Bose–Hubbard model on the honeycomb bilayer at fixed chemical potential: moment bootstrap

Each site of the infinite honeycomb bilayer (one layer directly above the other) holds any number of bosons, n = b†b. A site has 3 in-plane bonds and 1 interlayer bond.
H = −Σ_in-plane (b_i†b_j + h.c.) − ½ Σ_interlayer (b_i†b_j + h.c.) + 4 Σ n_i(n_i − 1) − 11 Σ n_i.
Bound e, the lowest energy per site over all particle numbers.

Bounds and proved ranges are rounded outwards (lower ends down, upper ends up). Gaps come from the rounded bounds.

For a first lower bound, dropping (b_i − b_j)†(b_i − b_j) ≥ 0 from every bond leaves 4n(n − 1) − (29/2)n on each site. For n = 0, 1, 2, … this convex function starts 0, −29/2, −21, −39/2, −10, so e ≥ −21.

Trial states give the upper bounds −17.372 from a mean-field product with ⟨n⟩ = 2.17 and |⟨b⟩| = 1.31; −17.446 from a product of clusters of 4 sites.

The bootstrap works with the moments of a large periodic lattice's ground state, which stays a ground state when averaged over the space group, complex conjugation and the global phase. Let 1 be a neighbour of site 0 across an in-plane bond and 2 be a neighbour across an interlayer bond, and average over the choices. Then
e = −11⟨n⟩ + 4⟨b†²b²⟩ − 3⟨b₀†b₁⟩ − ½⟨b₀†b₂⟩.
Minimizing this under constraints that the ground state obeys gives a lower bound. For any operators O, the matrix ⟨O†O′⟩ is positive (positivity), and ⟨[H, O]⟩ = 0 (stationarity). As no O can lower the energy, the matrix G(O, O′) = ½⟨O†[H, O′] + O′†[H, O]⟩ is positive too (stability). For example,
G(b, b) = 11⟨n⟩ − 8⟨b†²b²⟩ + 3⟨b₀†b₁⟩ + ½⟨b₀†b₂⟩
G(b†, b†) = −11 + 5⟨n⟩ + 8⟨b†²b²⟩ − 3⟨b₀†b₁⟩ − ½⟨b₀†b₂⟩
G(n, n) = 3⟨b₀†b₁⟩ + ½⟨b₀†b₂⟩
G(b², b²) = 14⟨b†²b²⟩ − 16⟨b†³b³⟩ + 6⟨b₀†²b₀b₁⟩ + ⟨b₀†²b₀b₂⟩
G(b†b², b†b²) = 3⟨b†²b²⟩ − 13⟨b†³b³⟩ − 8⟨b†⁴b⁴⟩ + 6⟨b₀†²b₀b₁⟩ + ⟨b₀†²b₀b₂⟩ + 3⟨b₀†³b₀²b₁⟩ + ½⟨b₀†³b₀²b₂⟩
G(b†², b†²) = −28 + 40⟨n⟩ + 82⟨b†²b²⟩ + 16⟨b†³b³⟩ − 12⟨b₀†b₁⟩ − 2⟨b₀†b₂⟩ − 6⟨b₀†²b₀b₁⟩ − ⟨b₀†²b₀b₂⟩
G(b, b†b²) = 3⟨b†²b²⟩ − 8⟨b†³b³⟩ + 3⟨b₀†²b₀b₁⟩ + ½⟨b₀†²b₀b₂⟩

The first rung is positivity for the operators 1, b₀², b₀³, and b, b† and n on site 0 and its 4 neighbours. Later rungs add stationarity and stability, which grow with the moments in use, and these groups of operators with their adjoints (not counting any that the first rung has):
hops (8 operators): b_i†b_j, n_j on bonds at site 0
far (48 operators): b within three steps
two-step (30 operators): b_i†b_k for two-step paths that contain site 0
cubics (42 operators): b_i, n_i b_i, n_i b_j, b_i†b_j² on the hops' bonds
pairs (17 operators): b_i², b_i b_j there
quartics (25 operators): b_i†²b_i², b_i†²b_i b_j, n_i n_j there
integers: ⟨O†(n₀ − m)(n₀ − m − 1)O′⟩ is positive, for m = 0…3 and O of degree 2 or less
Each dual certificate is checked in interval arithmetic. Its residual is controlled by a priori bounds ⟨b†ᵏbᵏ⟩ ≤ 2.9, 5.1, 7.3, 7.7, … for k = 1, 2, …, which follow from G(bᵏ, bᵏ) ≥ 0.

Each row keeps the earlier constraints. Where there was a choice, the first column shows the gap that each candidate would leave, and the best was taken. Gaps to −17.446 are relative to the size of the best trial state's hopping energy, which is 6.07.
gap if added | added | moments | largest matrix | e ≥ | gap | seconds (other candidates excluded)
– | first rung | 11 | 6 | −21.391 | 65% | 0.03
– | stationarity and stability | 18 | 6 | −21.391 | 65% | 0.03
hops 15%, far 65%, two-step 35%, cubics 25%, pairs 65%, quartics 44%, integers 59% | hops | 74 | 14 | −18.343 | 15% | 0.06
far 15%, two-step 11%, cubics 11%, pairs 12%, quartics 9.2%, integers 15% | quartics | 171 | 39 | −18.002 | 9.2% | 0.2
far 9.1%, two-step 6.7%, cubics 8.1%, pairs 9.2%, integers 8.8% | two-step | 337 | 69 | −17.855 | 6.7% | 0.4
far 6.6%, cubics 5.9%, pairs 6.7%, integers 6.7% | cubics | 505 | 69 | −17.802 | 5.9% | 0.8
far 4.4%, pairs 5.9%, integers 5.8% | far | 857 | 69 | −17.715 | 4.4% | 3
pairs 4.4%, integers 4.4% | integers | 871 | 69 | −17.714 | 4.4% | 4
– | pairs | 871 | 69 | −17.714 | 4.4% | 4
The last rung has 104 stationarity equations. Its gap is 11%* without quartics, 9.1% without stability, 6.6% without cubics, 6.0% without hops, 5.8% without far, 5.6% without two-step, 4.6% without stationarity and still 4.4% without integers or without pairs. An asterisk means that the solver stalled short of the optimum, and the entry is the best that was certified with those constraints or some of them.

Some optimal moments of the first and last rungs follow. They are uncertified, and quantities at an optimum use their unrounded values. Extremizing a moment on the last rung, with the energy held below the best trial state's, proves a range for it. A dash marks a first-rung moment that isn't in e, or a range that wasn't calculated.
moment | first rung | last rung | proved range
⟨n⟩ | 2.31 | 2.17 | 2.06 to 2.28
⟨b†²b²⟩ | 3.04 | 3.09 | 2.70 to 3.47
⟨b₀†b₁⟩ | 2.31 | 1.76 | 1.54 to 1.87
⟨b₀†b₂⟩ | 2.312 | 1.706 | –
⟨n₀n₁⟩ | – | 4.633 | –
⟨b†³b³⟩ | – | 2.402 | –
At the last optimum, G(b, b†b²)² ≤ G(b, b) G(b†b², b†b²) reads 1.00² ≤ 5.37 × 3.79. The density is strictly between 2 and 3, which excludes a Mott insulator of integer filling. In all, −17.714 ≤ e ≤ −17.446. Fitted to the last rung's moments, the operator A ≈ b₀ + 0.84n₀b₀ − 0.71 Σ_in-plane b_j − 0.33 Σ_interlayer b_j + 0.17n₀ Σ_in-plane b_j + 0.09n₀ Σ_interlayer b_j − 0.21 Σ_in-plane n_j b_j − 0.1 Σ_interlayer n_j b_j has ⟨A†A⟩ = 0.054 before rounding, against 2.2 for its first term alone, so its square is a nearly tight constraint.

With stationarity, stability, hops, quartics and two-step added, at other chemical potentials:
coefficient of Σ n | e ≥ | trial state's e | ⟨n⟩
−7 | −10.15 | −9.79 | 1.39 to 1.83
−9 | −13.75 | −13.36 | 1.66 to 2.09
−13 | −22.49 | −22.04 | 2.18 to 2.60
−15 | −27.62 | −27.15 | 2.44 to 2.86